Bounds on ground-state properties from bounds on energies

Example 1: the hydroperoxide ion, in 6-31G

The hydroperoxide ion (HO₂⁻, SMILES O[O-], with its heavy atoms numbered from the left). Its nuclei are fixed at these points, in Å:
O1 0.119 0.667 0
O2 −0.018 −0.783 0
H −0.807 0.93 0
We keep 14 electrons in 18 localized RHF/6-31G orbitals, and freeze 4 core electrons. Filled in Hartree–Fock: 1 = sp(O1), 2 = pz(O1), 3 = σ(O1–O2), 4 = σ(O1–H), 5 = s(O2), 6 = p(O2), 7 = pz(O2). Empty: 8 = σ*(O1–O2), 9 = σ*(O1–H). Outer (empty, and beyond the valence shells): 10–13 = s, px, py, pz on O1; 14–17 = s, px, py, pz on O2; 18 = s on H.

H is the Hamiltonian in these orbitals, defined by its integrals rounded to doubles, and E₀ is its lowest singlet energy, in this finite basis and not the continuum. Energies are in millihartree, measured from the Hartree–Fock energy, rounded to −150.09137 hartree. Hartree–Fock means the solution that our iterations reach, which need not be the lowest. Bounds are proved, rounding errors included, and other numbers are only computed. The bounds are rounded outwards, and the windows between them come from the printed numbers. A solve can stop short of its optimum, usually by under 0.1 millihartree, so two solves of the same program can differ slightly.

A lower bound L comes from a semidefinite program that writes H − L as a sum of squares, plus terms that vanish at this electron number and spin. The P, Q and G conditions supply the squares O†O in which O is a sum of terms a_p a_q (P), of terms a†_p a†_q (Q), or of terms a†_p a_q and a constant (G). The T2′ condition supplies (C + u)†(C + u) + (C + v)(C + v)†, whose three-body parts cancel. Here C is a sum of cubic terms a†_p a_q a_r, and u and v are sums of single annihilators. We use the doublet part of T2′, in which C has spin ½ and is a sum of terms E_pq a_r, where E_pq = a†_p↑ a_q↑ + a†_p↓ a_q↓. The dual program minimizes the energy over one- and two-electron density matrices that give the vanishing terms a zero mean and no allowed square a negative one. No real state need have these relaxed density matrices.

An upper bound comes from a trial state, for which we try two or more choices of orbitals and starting point, suggested by a rough solve with T2′, and keep the most promising. Apart from the bound, we compute the state's second-order perturbation correction, from a random sample of its terms if there are too many to sum. After the rough solve, each solve starts near the trial state's density matrices or from an earlier solution, so a relaxed value that hardly affects the lower bound can stay too close to the trial state's.

A selected-CI trial state of about 1 million determinants in localized orbitals gives E₀ ≤ −255.79, and second-order perturbation theory would lower its energy by 0.14. P, Q and G give E₀ ≥ −304.98, so the window between the bounds is 49.19 wide. Adding T2′ gives E₀ ≥ −257.30, a window of 1.51.

To bound the mean of an observable A, let E(λ) be the lowest singlet energy of H + λ(A − m), where m is the trial state's mean, rounded. Every lowest singlet of H has E(λ) ≤ E₀ + λ(⟨A⟩ − m), and E₀ ≤ U = −255.79. So a lower bound L on E(λ) gives ⟨A⟩ ≥ m − (U − L)/λ if λ > 0, and ⟨A⟩ ≤ m + (U − L)/|λ| if λ < 0.

If the window is W at λ = 0 and L falls by χλ²/2, the best |λ| is √(2W/χ), which bounds ⟨A⟩ to within √(2Wχ). We estimate χ as 2σ²/Δ, where σ² is the squared norm of (A − m)ψ and Δ is its mean excitation energy, both within the determinants of the trial state ψ. Each solve also gives the relaxed mean of A, and so that of H itself, which is L − λ(relaxed mean of A − m). At the best λ this equals U. So we raise |λ| if it lies below U, and lower |λ| if it lies above. For each sign we stop when it is near U, when the relaxed mean of A is nearly at the end of its range, or after four tries.

Observable 1 is the product S·S′ of the spins in the orbitals (σ(O1–H) ± σ*(O1–H))/√2, which lie mostly at the bond's two ends. Its mean is −0.375 in Hartree–Fock and m = −0.432 in the trial state. The relaxed density matrices give −0.438 with P, Q and G, and −0.432 with T2′. Here σ² = 0.14 and Δ = 2000, so χ ≈ 1.4×10⁻⁴.

With P, Q and G, W ≈ 49, so we start at |λ| = 840 and expect ±0.12.
λ | relaxed mean of A | E(λ) ≥ | ⟨A⟩ | relaxed mean of H − U
840 | −0.551 | −362.64 | ≥ m − 106.85/840 ≥ −0.560 | −7
−840 | −0.042 | −466.86 | ≤ m + 211.07/840 ≤ −0.180 | 117
−430 | −0.254 | −333.81 | ≤ m + 78.02/430 ≤ −0.250 | −1
So −0.560 ≤ ⟨A⟩ ≤ −0.250.

With T2′, W ≈ 1.5, so we start at |λ| = 150 and expect ±0.020.
λ | relaxed mean of A | E(λ) ≥ | ⟨A⟩ | relaxed mean of H − U
150 | −0.454 | −258.97 | ≥ m − 3.18/150 ≥ −0.454 | 0.1
−150 | −0.407 | −259.16 | ≤ m + 3.37/150 ≤ −0.409 | 0.4
So −0.454 ≤ ⟨A⟩ ≤ −0.409.

Observable 2 is the number of electrons in the orbitals that Hartree–Fock leaves empty. Its mean is 0.000 in Hartree–Fock and m = 0.195 in the trial state. The relaxed density matrices give 0.281 with P, Q and G, and 0.200 with T2′. Here σ² = 0.38 and Δ = 2700, so χ ≈ 2.8×10⁻⁴.

With P, Q and G, W ≈ 49, so we start at |λ| = 590 and expect ±0.17.
λ | relaxed mean of A | E(λ) ≥ | ⟨A⟩ | relaxed mean of H − U
590 | 0.104 | −324.11 | ≥ m − 68.32/590 ≥ 0.079 | −15
710 | 0.092 | −335.80 | ≥ m − 80.01/710 ≥ 0.082 | −7
−590 | 4.100 | −1623.89 | ≤ m + 1368.10/590 ≤ 2.514 | 936
−110 | 0.740 | −328.84 | ≤ m + 73.05/110 ≤ 0.860 | −13
−150 | 1.300 | −362.07 | ≤ m + 106.28/150 ≤ 0.904 | 59
−120 | 0.879 | −334.96 | ≤ m + 79.17/120 ≤ 0.855 | 3
So 0.082 ≤ ⟨A⟩ ≤ 0.855.

With T2′, W ≈ 1.5, so we start at |λ| = 100 and expect ±0.029.
λ | relaxed mean of A | E(λ) ≥ | ⟨A⟩ | relaxed mean of H − U
100 | 0.165 | −258.67 | ≥ m − 2.88/100 ≥ 0.166 | 0.1
−100 | 0.266 | −260.53 | ≤ m + 4.74/100 ≤ 0.243 | 2.4
−59 | 0.230 | −258.43 | ≤ m + 2.64/59 ≤ 0.240 | −0.6
−70 | 0.238 | −258.86 | ≤ m + 3.07/70 ≤ 0.239 | −0.1
So 0.166 ≤ ⟨A⟩ ≤ 0.239.

Observable 3 is the probability n↑n↓ that σ*(O1–O2) holds two electrons. Its mean is 0.000 in Hartree–Fock and m = 0.024 in the trial state. The relaxed density matrices give 0.034 with P, Q and G, and 0.024 with T2′. Here σ² = 0.023 and Δ = 1400, so χ ≈ 3.3×10⁻⁵.

With P, Q and G, W ≈ 49, so we start at |λ| = 1700 and expect ±0.057.
λ | relaxed mean of A | E(λ) ≥ | ⟨A⟩ | relaxed mean of H − U
1700 | 0.004 | −326.10 | ≥ m − 70.31/1700 ≥ −0.018 | −36
3600 | 0.001 | −367.15 | ≥ m − 111.36/3600 ≥ −0.007 | −29
−1700 | 0.983 | −1496.97 | ≤ m + 1241.18/1700 ≤ 0.755 | 389
−510 | 0.754 | −381.39 | ≤ m + 125.60/510 ≤ 0.271 | 247
−190 | 0.066 | −309.47 | ≤ m + 53.68/190 ≤ 0.307 | −46
−340 | 0.153 | −320.70 | ≤ m + 64.91/340 ≤ 0.215 | −21
So −0.007 ≤ ⟨A⟩ ≤ 0.215. The lower end is no news, as A ≥ 0 in any state.

With T2′, W ≈ 1.5, so we start at |λ| = 300 and expect ±0.0099.
λ | relaxed mean of A | E(λ) ≥ | ⟨A⟩ | relaxed mean of H − U
300 | 0.0148 | −258.84 | ≥ m − 3.05/300 ≥ 0.013 | −0.3
−300 | 0.0523 | −260.59 | ≤ m + 4.80/300 ≤ 0.040 | 3.7
−150 | 0.033 | −258.02 | ≤ m + 2.23/150 ≤ 0.039 | −0.9
−200 | 0.0376 | −258.57 | ≤ m + 2.78/200 ≤ 0.038 | −0.1
So 0.013 ≤ ⟨A⟩ ≤ 0.038.

Observable 4 is the ionic weight, the sum of n↑n↓ over the orbitals (σ(O1–H) ± σ*(O1–H))/√2, which lie mostly at the bond's two ends. Its mean is 0.500 in Hartree–Fock and m = 0.419 in the trial state. The relaxed density matrices give 0.415 with P, Q and G, and 0.418 with T2′. Here σ² = 0.25 and Δ = 2100, so χ ≈ 2.4×10⁻⁴.

With P, Q and G, W ≈ 49, so we start at |λ| = 640 and expect ±0.15.
λ | relaxed mean of A | E(λ) ≥ | ⟨A⟩ | relaxed mean of H − U
640 | 0.256 | −362.72 | ≥ m − 106.93/640 ≥ 0.251 | −3
−640 | 1.700 | −569.85 | ≤ m + 314.06/640 ≤ 0.910 | 506
−170 | 0.512 | −311.57 | ≤ m + 55.78/170 ≤ 0.748 | −40
−290 | 0.622 | −328.58 | ≤ m + 72.79/290 ≤ 0.670 | −14
−340 | 0.712 | −340.77 | ≤ m + 84.98/340 ≤ 0.669 | 15
So 0.251 ≤ ⟨A⟩ ≤ 0.669.

With T2′, W ≈ 1.5, so we start at |λ| = 110 and expect ±0.027.
λ | relaxed mean of A | E(λ) ≥ | ⟨A⟩ | relaxed mean of H − U
110 | 0.388 | −259.05 | ≥ m − 3.26/110 ≥ 0.389 | 0.2
−110 | 0.450 | −258.94 | ≤ m + 3.15/110 ≤ 0.448 | 0.3
So 0.389 ≤ ⟨A⟩ ≤ 0.448.

Observable 5 is the dipole moment along x, about the origin, in atomic units, with the nuclei and any core included. Its mean is −0.709 in Hartree–Fock and m = −0.662 in the trial state. The relaxed density matrices give −0.596 with P, Q and G, and −0.659 with T2′. Here σ² = 2.7 and Δ = 1100, so χ ≈ 0.0049.

With P, Q and G, W ≈ 49, so we start at |λ| = 140 and expect ±0.69.
λ | relaxed mean of A | E(λ) ≥ | ⟨A⟩ | relaxed mean of H − U
140 | −1.395 | −357.47 | ≥ m − 101.68/140 ≥ −1.389 | 1
−140 | 1.706 | −452.45 | ≤ m + 196.66/140 ≤ 0.743 | 135
−68 | 0.191 | −333.09 | ≤ m + 77.30/68 ≤ 0.475 | −19
−83 | 0.506 | −348.02 | ≤ m + 92.23/83 ≤ 0.450 | 5
So −1.389 ≤ ⟨A⟩ ≤ 0.450.

With T2′, W ≈ 1.5, so we start at |λ| = 25 and expect ±0.12.
λ | relaxed mean of A | E(λ) ≥ | ⟨A⟩ | relaxed mean of H − U
25 | −0.826 | −259.36 | ≥ m − 3.57/25 ≥ −0.805 | 0.5
21 | −0.801 | −258.75 | ≥ m − 2.96/21 ≥ −0.803 | 0.0
−25 | −0.467 | −259.71 | ≤ m + 3.92/25 ≤ −0.505 | 1.0
−19 | −0.515 | −258.69 | ≤ m + 2.90/19 ≤ −0.509 | −0.1
So −0.803 ≤ ⟨A⟩ ≤ −0.509.

Observable 6 is the net charge of H, from intrinsic atomic orbitals (built on a minimal ANO-RCC basis), with any outer orbital counted on its own atom. Its mean is 0.262 in Hartree–Fock and m = 0.249 in the trial state. The relaxed density matrices give 0.221 with P, Q and G, and 0.248 with T2′. Here σ² = 0.39 and Δ = 1100, so χ ≈ 7.1×10⁻⁴.

With P, Q and G, W ≈ 49, so we start at |λ| = 370 and expect ±0.26.
λ | relaxed mean of A | E(λ) ≥ | ⟨A⟩ | relaxed mean of H − U
370 | −0.520 | −432.90 | ≥ m − 177.11/370 ≥ −0.230 | 107
200 | −0.086 | −338.03 | ≥ m − 82.24/200 ≥ −0.163 | −15
230 | −0.160 | −349.10 | ≥ m − 93.31/230 ≥ −0.157 | 1
−370 | 0.530 | −357.28 | ≤ m + 101.49/370 ≤ 0.524 | 2
So −0.157 ≤ ⟨A⟩ ≤ 0.524.

With T2′, W ≈ 1.5, so we start at |λ| = 65 and expect ±0.046.
λ | relaxed mean of A | E(λ) ≥ | ⟨A⟩ | relaxed mean of H − U
65 | 0.180 | −259.53 | ≥ m − 3.74/65 ≥ 0.191 | 0.7
52 | 0.194 | −258.72 | ≥ m − 2.93/52 ≥ 0.192 | −0.1
−65 | 0.310 | −259.29 | ≤ m + 3.50/65 ≤ 0.303 | 0.5
−56 | 0.302 | −258.77 | ≤ m + 2.98/56 ≤ 0.303 | 0.0
So 0.192 ≤ ⟨A⟩ ≤ 0.303.

Example 2: hydrogen thioperoxide with its H3–O–S–H4 dihedral at 180°, in 6-31G

The definitions and methods carry over from above, with every symbol now referring to this example.

Hydrogen thioperoxide (H₂OS, SMILES OS), turned about its O–S bond so that the dihedral H3–O–S–H4 is 180° (from 103°). Its nuclei are fixed at these points, in Å:
O −0.019 0.137 −1.071
S 0.013 −0.099 0.572
H3 0.082 −0.709 −1.522
H4 −0.142 1.19 0.93
We keep 14 electrons in 20 localized RHF/6-31G orbitals, and freeze 12 core electrons. Filled in Hartree–Fock: 1 = sp(O), 2 = p(O), 3 = σ(O–S), 4 = σ(O–H3), 5 = sp(S), 6 = p(S), 7 = σ(S–H4). Empty: 8 = σ*(O–S), 9 = σ*(O–H3), 10 = σ*(S–H4). Outer (empty, and beyond the valence shells): 11–14 = s, px, py, pz on O; 15–18 = s, px, py, pz on S; 19 = s on H3; 20 = s on H4.

Energies are in millihartree, measured from the Hartree–Fock energy, rounded to −473.40680 hartree.

A selected-CI trial state of about 1 million determinants in localized orbitals gives E₀ ≤ −194.96, and second-order perturbation theory would lower its energy by 0.23. P, Q and G give E₀ ≥ −239.34, so the window between the bounds is 44.38 wide. Adding T2′ gives E₀ ≥ −196.29, a window of 1.33.

Every lowest singlet of H has E(λ) ≤ E₀ + λ(⟨A⟩ − m), and E₀ ≤ U = −194.96.

Observable 1 is the number of electrons in the orbitals that Hartree–Fock leaves empty. Its mean is 0.000 in Hartree–Fock and m = 0.178 in the trial state. The relaxed density matrices give 0.254 with P, Q and G, and 0.184 with T2′. Here σ² = 0.35 and Δ = 2200, so χ ≈ 3.2×10⁻⁴.

With P, Q and G, W ≈ 44, so we start at |λ| = 520 and expect ±0.17.
λ | relaxed mean of A | E(λ) ≥ | ⟨A⟩ | relaxed mean of H − U
520 | 0.094 | −254.39 | ≥ m − 59.43/520 ≥ 0.063 | −16
660 | 0.079 | −267.25 | ≥ m − 72.29/660 ≥ 0.068 | −7
−520 | 4.766 | −1346.08 | ≤ m + 1151.12/520 ≤ 2.392 | 1235
−81 | 0.385 | −249.70 | ≤ m + 54.74/81 ≤ 0.854 | −38
−160 | 1.324 | −291.55 | ≤ m + 96.59/160 ≤ 0.782 | 87
−130 | 0.735 | −266.45 | ≤ m + 71.49/130 ≤ 0.728 | 1
So 0.068 ≤ ⟨A⟩ ≤ 0.728.

With T2′, W ≈ 1.3, so we start at |λ| = 90 and expect ±0.029.
λ | relaxed mean of A | E(λ) ≥ | ⟨A⟩ | relaxed mean of H − U
90 | 0.149 | −197.46 | ≥ m − 2.50/90 ≥ 0.150 | 0.1
−90 | 0.245 | −199.22 | ≤ m + 4.26/90 ≤ 0.226 | 1.8
−56 | 0.216 | −197.47 | ≤ m + 2.51/56 ≤ 0.223 | −0.4
−63 | 0.221 | −197.75 | ≤ m + 2.79/63 ≤ 0.223 | −0.1
So 0.150 ≤ ⟨A⟩ ≤ 0.223.

Observable 2 is the net charge of H4, from intrinsic atomic orbitals (built on a minimal ANO-RCC basis), with any outer orbital counted on its own atom. Its mean is 0.106 in Hartree–Fock and m = 0.096 in the trial state. The relaxed density matrices give 0.089 with P, Q and G, and 0.095 with T2′. Here σ² = 0.40 and Δ = 800, so χ ≈ 0.0010.

With P, Q and G, W ≈ 44, so we start at |λ| = 300 and expect ±0.30.
λ | relaxed mean of A | E(λ) ≥ | ⟨A⟩ | relaxed mean of H − U
300 | −0.292 | −297.29 | ≥ m − 102.33/300 ≥ −0.246 | 14
260 | −0.239 | −282.82 | ≥ m − 87.86/260 ≥ −0.242 | −1
−300 | 0.405 | −286.59 | ≤ m + 91.63/300 ≤ 0.402 | 1
So −0.242 ≤ ⟨A⟩ ≤ 0.402.

With T2′, W ≈ 1.3, so we start at |λ| = 51 and expect ±0.051.
λ | relaxed mean of A | E(λ) ≥ | ⟨A⟩ | relaxed mean of H − U
51 | 0.035 | −197.85 | ≥ m − 2.89/51 ≥ 0.039 | 0.2
−51 | 0.154 | −197.76 | ≤ m + 2.80/51 ≤ 0.151 | 0.2
So 0.039 ≤ ⟨A⟩ ≤ 0.151.

Observable 3 is the dipole moment along x, in atomic units, with the nuclei and any core included. Its mean is 0.034 in Hartree–Fock and m = 0.032 in the trial state. The relaxed density matrices give 0.030 with P, Q and G, and 0.032 with T2′. Here σ² = 0.48 and Δ = 1300, so χ ≈ 7.4×10⁻⁴.

With P, Q and G, W ≈ 44, so we start at |λ| = 340 and expect ±0.26.
λ | relaxed mean of A | E(λ) ≥ | ⟨A⟩ | relaxed mean of H − U
340 | −4.267 | −911.04 | ≥ m − 716.08/340 ≥ −2.075 | 746
69 | −0.680 | −263.86 | ≥ m − 68.90/69 ≥ −0.967 | −20
95 | −0.956 | −285.94 | ≥ m − 90.98/95 ≥ −0.926 | 3
−340 | 4.363 | −917.03 | ≤ m + 722.07/340 ≤ 2.156 | 750
−69 | 0.743 | −263.73 | ≤ m + 68.77/69 ≤ 1.029 | −20
−95 | 1.022 | −285.84 | ≤ m + 90.88/95 ≤ 0.989 | 3
So −0.926 ≤ ⟨A⟩ ≤ 0.989.

With T2′, W ≈ 1.3, so we start at |λ| = 59 and expect ±0.044.
λ | relaxed mean of A | E(λ) ≥ | ⟨A⟩ | relaxed mean of H − U
59 | −0.558 | −213.61 | ≥ m − 18.65/59 ≥ −0.285 | 16.2
14 | −0.106 | −197.26 | ≥ m − 2.30/14 ≥ −0.133 | −0.4
19 | −0.156 | −198.08 | ≥ m − 3.12/19 ≥ −0.133 | 0.5
16 | −0.127 | −197.56 | ≥ m − 2.60/16 ≥ −0.131 | −0.1
−59 | 0.624 | −213.67 | ≤ m + 18.71/59 ≤ 0.350 | 16.2
−14 | 0.171 | −197.27 | ≤ m + 2.31/14 ≤ 0.197 | −0.4
−19 | 0.221 | −198.09 | ≤ m + 3.13/19 ≤ 0.197 | 0.5
−16 | 0.191 | −197.57 | ≤ m + 2.61/16 ≤ 0.196 | −0.1
So −0.131 ≤ ⟨A⟩ ≤ 0.196.

Observable 4 is the occupation of σ*(O–S). Its mean is 0.000 in Hartree–Fock and m = 0.049 in the trial state. The relaxed density matrices give 0.071 with P, Q and G, and 0.051 with T2′. Here σ² = 0.079 and Δ = 1500, so χ ≈ 1.1×10⁻⁴.

With P, Q and G, W ≈ 44, so we start at |λ| = 890 and expect ±0.098.
λ | relaxed mean of A | E(λ) ≥ | ⟨A⟩ | relaxed mean of H − U
890 | 0.017 | −254.78 | ≥ m − 59.82/890 ≥ −0.019 | −31
1800 | 0.010 | −287.62 | ≥ m − 92.66/1800 ≥ −0.003 | −22
2600 | 0.007 | −320.36 | ≥ m − 125.40/2600 ≥ 0.000 | −16
3300 | 0.005 | −350.52 | ≥ m − 155.56/3300 ≥ 0.001 | −10
−890 | 1.957 | −1559.29 | ≤ m + 1364.33/890 ≤ 1.582 | 334
−270 | 1.807 | −398.55 | ≤ m + 203.59/270 ≤ 0.804 | 271
−91 | 0.134 | −243.51 | ≤ m + 48.55/91 ≤ 0.583 | −41
−170 | 0.619 | −261.91 | ≤ m + 66.95/170 ≤ 0.443 | 30
So 0.001 ≤ ⟨A⟩ ≤ 0.443.

With T2′, W ≈ 1.3, so we start at |λ| = 150 and expect ±0.017.
λ | relaxed mean of A | E(λ) ≥ | ⟨A⟩ | relaxed mean of H − U
150 | 0.0352 | −197.33 | ≥ m − 2.37/150 ≥ 0.033 | −0.3
170 | 0.0338 | −197.62 | ≥ m − 2.66/170 ≥ 0.033 | −0.1
−150 | 0.1233 | −199.82 | ≤ m + 4.86/150 ≤ 0.082 | 6.3
−57 | 0.062 | −196.71 | ≤ m + 1.75/57 ≤ 0.080 | −1.0
−86 | 0.071 | −197.22 | ≤ m + 2.26/86 ≤ 0.076 | −0.4
−96 | 0.075 | −197.46 | ≤ m + 2.50/96 ≤ 0.076 | 0.0
So 0.033 ≤ ⟨A⟩ ≤ 0.076.

Observable 5 is the number of electrons in the outer orbitals. Its mean is 0.000 in Hartree–Fock and m = 0.072 in the trial state. The relaxed density matrices give 0.106 with P, Q and G, and 0.074 with T2′. Here σ² = 0.12 and Δ = 2700, so χ ≈ 8.9×10⁻⁵.

With P, Q and G, W ≈ 44, so we start at |λ| = 990 and expect ±0.088.
λ | relaxed mean of A | E(λ) ≥ | ⟨A⟩ | relaxed mean of H − U
990 | 0.035 | −251.44 | ≥ m − 56.48/990 ≥ 0.014 | −20
1400 | 0.026 | −268.43 | ≥ m − 73.47/1400 ≥ 0.019 | −9
1600 | 0.023 | −277.84 | ≥ m − 82.88/1600 ≥ 0.020 | −4
−990 | 6.273 | −2226.50 | ≤ m + 2031.54/990 ≤ 2.125 | 4107
−99 | 0.129 | −243.78 | ≤ m + 48.82/99 ≤ 0.566 | −43
−280 | 0.206 | −259.96 | ≤ m + 65.00/280 ≤ 0.305 | −27
−360 | 0.285 | −273.40 | ≤ m + 78.44/360 ≤ 0.290 | −2
So 0.020 ≤ ⟨A⟩ ≤ 0.290.

With T2′, W ≈ 1.3, so we start at |λ| = 170 and expect ±0.015.
λ | relaxed mean of A | E(λ) ≥ | ⟨A⟩ | relaxed mean of H − U
170 | 0.0584 | −197.38 | ≥ m − 2.42/170 ≥ 0.057 | −0.1
−170 | 0.1003 | −198.64 | ≤ m + 3.68/170 ≤ 0.094 | 1.1
−120 | 0.091 | −197.47 | ≤ m + 2.51/120 ≤ 0.093 | −0.2
So 0.057 ≤ ⟨A⟩ ≤ 0.093.

Observable 6 is the ionic weight, the sum of n↑n↓ over the orbitals (σ(S–H4) ± σ*(S–H4))/√2, which lie mostly at the bond's two ends. Its mean is 0.500 in Hartree–Fock and m = 0.405 in the trial state. The relaxed density matrices give 0.395 with P, Q and G, and 0.405 with T2′. Here σ² = 0.24 and Δ = 1500, so χ ≈ 3.2×10⁻⁴.

With P, Q and G, W ≈ 44, so we start at |λ| = 520 and expect ±0.17.
λ | relaxed mean of A | E(λ) ≥ | ⟨A⟩ | relaxed mean of H − U
520 | 0.236 | −288.64 | ≥ m − 93.68/520 ≥ 0.224 | −6
−520 | 1.635 | −367.06 | ≤ m + 172.10/520 ≤ 0.736 | 468
−130 | 0.461 | −241.95 | ≤ m + 46.99/130 ≤ 0.767 | −40
−250 | 0.540 | −253.65 | ≤ m + 58.69/250 ≤ 0.640 | −25
−300 | 0.569 | −261.08 | ≤ m + 66.12/300 ≤ 0.626 | −17
So 0.224 ≤ ⟨A⟩ ≤ 0.626.

With T2′, W ≈ 1.3, so we start at |λ| = 90 and expect ±0.029.
λ | relaxed mean of A | E(λ) ≥ | ⟨A⟩ | relaxed mean of H − U
90 | 0.372 | −197.77 | ≥ m − 2.81/90 ≥ 0.373 | 0.2
−90 | 0.440 | −197.84 | ≤ m + 2.88/90 ≤ 0.437 | 0.3
So 0.373 ≤ ⟨A⟩ ≤ 0.437.